Completing the square for a sech-type well on the line

(a) A particle on the line has H = −d²/dx² + V with V = −8 sech⁶x (ħ²/2m = 1). E₀ is its lowest energy. Bound E₀ from below by factorizing H, and from above by a trial state.
(b) As in (a), with V = −12 sech⁶x.
(c) As in (a), with V = −60 sech⁶x.

Bounds are rounded outwards (lower ones down, upper ones up). Gaps, and the percentages by which bounds miss, come from the rounded numbers as printed.

(a) The ground state has no node, so work among even states. Put y = sech²x ∈ (0, 1], so that y′ = −2y tanh x, tanh²x = 1 − y and V = −8y³.

For real W(x), integrating ‖ψ′ + Wψ‖² by parts gives H = A†A + U, with A = d/dx + W and U = V + W′ − W². As A†A ≥ 0, E₀ ≥ inf U, and a number lies under U if the difference can be written with no negative term.

With W = ay tanh x, U = −2ay + (3a − a²)y² + (a² − 8)y³, and inf U is largest near a = 3.50. For W = (7y/2) tanh x,
  W′ = 21y²/2 − 7y and W² = 49y²/4 − 49y³/4
  U = −7y − 7y²/4 + 17y³/4
  U + 14/3 = 14/3 − 7y − 7y²/4 + 17y³/4 = (y − 7/8)²(91/16 + 17y/4) + (959/3072 − 77y/256) ≥ 0
so E₀ ≥ −14/3 > −4.6667.

With W = (a + by) tanh x, U = −a² + (a² − 2ab + a − 2b)y + (2ab − b² + 3b)y² + (b² − 8)y³, and inf U is largest near a = 1.63 and b = 2.07. For W = (13/8 + 83y/40) tanh x,
  W′ = 249y²/40 − 101y/40 and W² = 169/64 + 1313y/320 − 3901y²/1600 − 6889y³/1600
  U = −169/64 − 2121y/320 + 13861y²/1600 − 5911y³/1600
  U + 861/200 = (y − 2/3)²(17939/4800 − 5911y/1600) + (29/8640 − y/320) ≥ 0
so E₀ ≥ −861/200 = −4.305.

Upper bound. The mean energy of any trial state is at least E₀. The state ψ = (sech x)^a has ⟨yⁿ⁺¹⟩/⟨yⁿ⟩ = 2(a + n)/(2a + 2n + 1), and kinetic energy a²/(2a + 1). So ⟨H⟩ = a²/(2a + 1) − 64a(a + 1)(a + 2)/((2a + 1)(2a + 3)(2a + 5)), which has a minimum near a = 3.13, and a = 3 gives E₀ ≤ 9/7 − 1280/231 = −983/231 < −4.2554.

A more flexible state does better. Take ψ = (1 + 3y/2)φ with φ = sech²x, so that ψ′/φ = (−2 − 6y) tanh x. Averaging over the normalized φ², ⟨yⁿ⁺¹⟩/⟨yⁿ⟩ = 2(n + 2)/(2n + 5), so ⟨y⟩ = 4/5, ⟨y²⟩ = 24/35, ⟨y³⟩ = 64/105, ⟨y⁴⟩ = 128/231 and ⟨y⁵⟩ = 512/1001. Then
  norm = ⟨1 + 3y + 9y²/4⟩ = 1 + 12/5 + 54/35 = 173/35
  kinetic = ⟨4 + 20y + 12y² − 36y³⟩ = 4 + 16 + 288/35 − 768/35 = 44/7
  potential = ⟨−8y³ − 24y⁴ − 18y⁵⟩ = −512/105 − 1024/77 − 9216/1001 = −37376/1365
and E₀ ≤ (44/7 − 37376/1365)/(173/35) = −28796/6747 < −4.2679.

So −4.3050 ≤ E₀ ≤ −4.2679, a gap of 1.0% of the zero-point energy (3.72). Numerically (uncertified) E₀ ≈ −4.27503. On the same scale the lower bounds −4.6667 and −4.3050 miss it by 11% and 0.81%, and the upper bounds −4.2554 and −4.2679 by 0.53% and 0.19%. In the numerical state, and for the last W, ⟨A†A⟩ makes up 5% of E₀ + 861/200 and ⟨U + 861/200⟩ the other 95%.

(b) Put y = sech²x ∈ (0, 1], so that y′ = −2y tanh x, tanh²x = 1 − y and V = −12y³.

With W = ay tanh x, U = −2ay + (3a − a²)y² + (a² − 12)y³, and inf U is largest near a = 4.58. For W = (9y/2) tanh x,
  W′ = 27y²/2 − 9y and W² = 81y²/4 − 81y³/4
  U = −9y − 27y²/4 + 33y³/4
  U + 91/12 = 91/12 − 9y − 27y²/4 + 33y³/4 = (y − 11/12)²(203/64 + 33y/4) + (333/64)(y − 35/36)² ≥ 0
so E₀ ≥ −91/12 > −7.584.

Upper bound. The state ψ = (sech x)^a has ⟨yⁿ⁺¹⟩/⟨yⁿ⟩ = 2(a + n)/(2a + 2n + 1), and kinetic energy a²/(2a + 1). So ⟨H⟩ = a²/(2a + 1) − 96a(a + 1)(a + 2)/((2a + 1)(2a + 3)(2a + 5)), which has a minimum near a = 4.18, and a = 4 gives E₀ ≤ 16/9 − 1280/143 = −9232/1287 < −7.173.

A more flexible state does better. Take ψ = (1 + 3y/2)φ with φ = sech³x, so that ψ′/φ = (−3 − 15y/2) tanh x. Averaging over the normalized φ², ⟨yⁿ⁺¹⟩/⟨yⁿ⟩ = 2(n + 3)/(2n + 7), so ⟨y⟩ = 6/7, ⟨y²⟩ = 16/21, ⟨y³⟩ = 160/231, ⟨y⁴⟩ = 640/1001 and ⟨y⁵⟩ = 256/429. Then
  norm = ⟨1 + 3y + 9y²/4⟩ = 1 + 18/7 + 12/7 = 37/7
  kinetic = ⟨9 + 36y + 45y²/4 − 225y³/4⟩ = 9 + 216/7 + 60/7 − 3000/77 = 729/77
  potential = ⟨−12y³ − 36y⁴ − 27y⁵⟩ = −640/77 − 23040/1001 − 2304/143 = −6784/143
and E₀ ≤ (729/77 − 6784/143)/(37/7) = −38011/5291 < −7.184.

So −7.584 ≤ E₀ ≤ −7.184, a gap of 8.3% of the zero-point energy (4.81). Numerically (uncertified) E₀ ≈ −7.1939. On the same scale the lower bound misses it by 8.1%, and the upper bounds −7.173 and −7.184 by 0.43% and 0.21%. In the numerical state, ⟨A†A⟩ makes up 26% of E₀ + 91/12 and ⟨U + 91/12⟩ the other 74%.

(c) Put y = sech²x ∈ (0, 1], so that y′ = −2y tanh x, tanh²x = 1 − y and V = −60y³.

With W = ay tanh x, U = −2ay + (3a − a²)y² + (a² − 60)y³, and inf U is largest near a = 11.9. For W = 12y tanh x,
  W′ = 36y² − 24y and W² = 144y² − 144y³
  U = −24y − 108y² + 84y³
  U + 1207/25 = 1207/25 − 24y − 108y² + 84y³ = (y − 19/20)²(501/20 + 84y) + (531/20)(y − 59/60)² ≥ 0
so E₀ ≥ −1207/25 = −48.28.

Upper bound. The state ψ = (sech x)^a has ⟨yⁿ⁺¹⟩/⟨yⁿ⟩ = 2(a + n)/(2a + 2n + 1), and kinetic energy a²/(2a + 1). So ⟨H⟩ = a²/(2a + 1) − 480a(a + 1)(a + 2)/((2a + 1)(2a + 3)(2a + 5)), which has a minimum near a = 11.5, and a = 23/2 gives E₀ ≤ 529/96 − 77625/1456 < −47.803.

So −48.280 ≤ E₀ ≤ −47.803, a gap of 3.9% of the zero-point energy (12.2). Numerically (uncertified) E₀ ≈ −47.8151. On the same scale the lower bound misses it by 3.8%, and the upper by 0.099%. In the numerical state, ⟨A†A⟩ makes up 9% of E₀ + 1207/25 and ⟨U + 1207/25⟩ the other 91%.